The best order of 7 unequal screened charges in a linear harmonic trap

7 classical particles move on the x axis: 4 of kind A (charge q = 1, trap energy 0.5x²), 2 of kind B (charge q = 3, trap energy x²) and 1 of kind C (charge q = 3, trap energy 2x²). A pair at distance r adds qq′ exp(−r)/r. Find the order in the ground state, and enclose its energy E₀.

Bounds, including the cost of other orders, are rounded outwards (lower ones down, upper ones up), and the closest rival's energy down and its slack up. Percentages come from the printed bounds.

Clusters first. Write each trap energy as kx²/2. The k total 12, so Lagrange's identity bounds the trap energy below by Σ_pairs kk′r²/24, and each pair can be minimized alone.
pair | number | energy | best r | minimum
AA | 6 | (1/24)r² + exp(−r)/r | 1.779 | 0.2268
AB | 8 | (1/12)r² + 3 exp(−r)/r | 1.959 | 0.5357
AC | 4 | (1/6)r² + 3 exp(−r)/r | 1.658 | 0.8029
BB | 1 | (1/6)r² + 9 exp(−r)/r | 2.148 | 1.2580
BC | 2 | (1/3)r² + 9 exp(−r)/r | 1.83 | 1.9052
So E₀ ≥ 13.92. The sum of a triple's three such pair energies has the minimum (certified as below) AAA 0.864 (×4), ABA 1.617 (×12), ACA 2.034 (×6), BAB 2.886 (×4), ACB 3.630 (×8), BCB 5.796 (×1). Each pair lies in 5 triples, and dividing the total by 5 gives E₀ ≥ 16.28. The 35 clusters of 4, divided by 10, give 18.78. The 21 clusters of 5, divided by 10, give 20.80.

In a fixed order each pair energy is convex in x′ − x, so it lies above its tangent at trial positions, a constant force qq′ e⁻ʳ(1 + r)/r². The particles then decouple. With G the net force on one from the others, minimizing kx²/2 − Gx gives E ≥ E_trial − Σ (kx − G)²/(2k) for that whole order. Take BAACAAB at −2.22, −1.32, −0.77, 0, 0.77, 1.32, 2.22. For each later particle, a row gives the distance, the pair energy and the force on that particle.
B₁ | 0.9, 1.355232, 2.861 | 1.45, 0.485318, 0.82 | 2.22, 0.440307, 0.6386 | 2.99, 0.050456, 0.0673 | 3.54, 0.024588, 0.0315 | 4.44, 0.023911, 0.0293
A₂ | 0.55, 1.049, 2.9563 | 1.32, 0.607126, 1.0671 | 2.09, 0.05918, 0.0875 | 2.64, 0.027031, 0.0373 | 3.54, 0.024588, 0.0315
A₃ | 0.77, 1.803947, 4.1467 | 1.54, 0.139209, 0.2296 | 2.09, 0.05918, 0.0875 | 2.99, 0.050456, 0.0673
C₄ | 0.77, 1.803947, 4.1467 | 1.32, 0.607126, 1.0671 | 2.22, 0.440307, 0.6386
A₅ | 0.55, 1.049, 2.9563 | 1.45, 0.485318, 0.82
A₆ | 0.9, 1.355232, 2.861
particle | G | kx | slack
B₁ | −4.4477 | −4.44 | 1.5×10⁻⁵
A₂ | −1.3187 | −1.32 | 8.5×10⁻⁷
A₃ | −0.7548 | −0.77 | 0.00012
C₄ | 0 | 0 | 0
A₅ | 0.7548 | 0.77 | 0.00012
A₆ | 1.3187 | 1.32 | 8.5×10⁻⁷
B₇ | 4.4477 | 4.44 | 1.5×10⁻⁵
The rows' pair energies sum to 2.379812 + 1.766925 + 2.052792 + 2.85138 + 1.534318 + 1.355232, and the trap adds 12.192100. The minimum for BAACAAB is therefore in [24.1322, 24.1326].

trial for BAACAAB | lower | upper | gap/E₀
equal spacing 0.7 from −2.1, matched to the equilibrium | 1 | 25 | 99%
equilibrium rounded to 0.1 | 22.1 | 24.2 | 8.7%
equilibrium rounded to 0.01 | 24.13229 | 24.13256 | 0.0011%
equilibrium rounded to 0.001 | 24.13219 | 24.13256 | 0.0015%
Measured from the final upper bound, the cluster bounds leave 42%, 33%, 22% and 14%.

The closest rival, BAAACAB, taken at −2.27, −1.39, −0.85, −0.34, 0.4, 1.23, 2.15, has the unbalanced forces −0.078, 0.177, −0.081, −0.086, 0.063, −0.09, 0.084, so it can't go below its energy less its slack, 24.326 − 0.031 = 24.295. Certifying all 54 orders (up to reflection) at their equilibria, in interval arithmetic, took 0.08 s. The table has the lowest 14 and the highest two.
rank | order | spacings | E, at least
1 | BAACAAB | 0.90, 0.55, 0.77, 0.77, 0.55, 0.90 | 24.13254
2 | BAAACAB | 0.89, 0.53, 0.51, 0.74, 0.83, 0.93 | 24.325
3 | ABACAAB | 0.98, 0.83, 0.78, 0.77, 0.55, 0.90 | 24.357
4 | ABAACAB | 0.97, 0.81, 0.52, 0.75, 0.83, 0.93 | 24.532
5 | ABACABA | 0.98, 0.83, 0.78, 0.78, 0.83, 0.98 | 24.584
6 | AABCAAB | 0.69, 0.85, 1.08, 0.77, 0.55, 0.90 | 24.625
7 | ABCAAAB | 0.99, 1.15, 0.75, 0.51, 0.53, 0.89 | 24.627
8 | AABACAB | 0.69, 0.84, 0.78, 0.76, 0.83, 0.93 | 24.718
9 | AAAACBB | 0.68, 0.57, 0.53, 0.77, 1.09, 1.23 | 24.771
10 | AAACABB | 0.69, 0.59, 0.81, 0.76, 0.79, 1.21 | 24.832
11 | ABAACBA | 0.97, 0.81, 0.52, 0.75, 1.15, 0.99 | 24.836
12 | AABCABA | 0.69, 0.85, 1.08, 0.79, 0.83, 0.98 | 24.856
13 | AAABCAB | 0.67, 0.58, 0.78, 1.05, 0.83, 0.93 | 24.942
14 | AAACBAB | 0.69, 0.59, 0.81, 1.05, 0.80, 0.91 | 24.952
53 | AAABBAC | 0.66, 0.56, 0.76, 1.01, 0.74, 0.77 | 28.54
54 | AAAABBC | 0.66, 0.55, 0.51, 0.73, 1.01, 1.05 | 28.67
The first equilibrium's energy is at most 24.13255. So 24.13254 ≤ E₀ ≤ 24.13255, and the ground state is BAACAAB. Any inequivalent order costs at least 0.19 more, about 0.79% of E₀.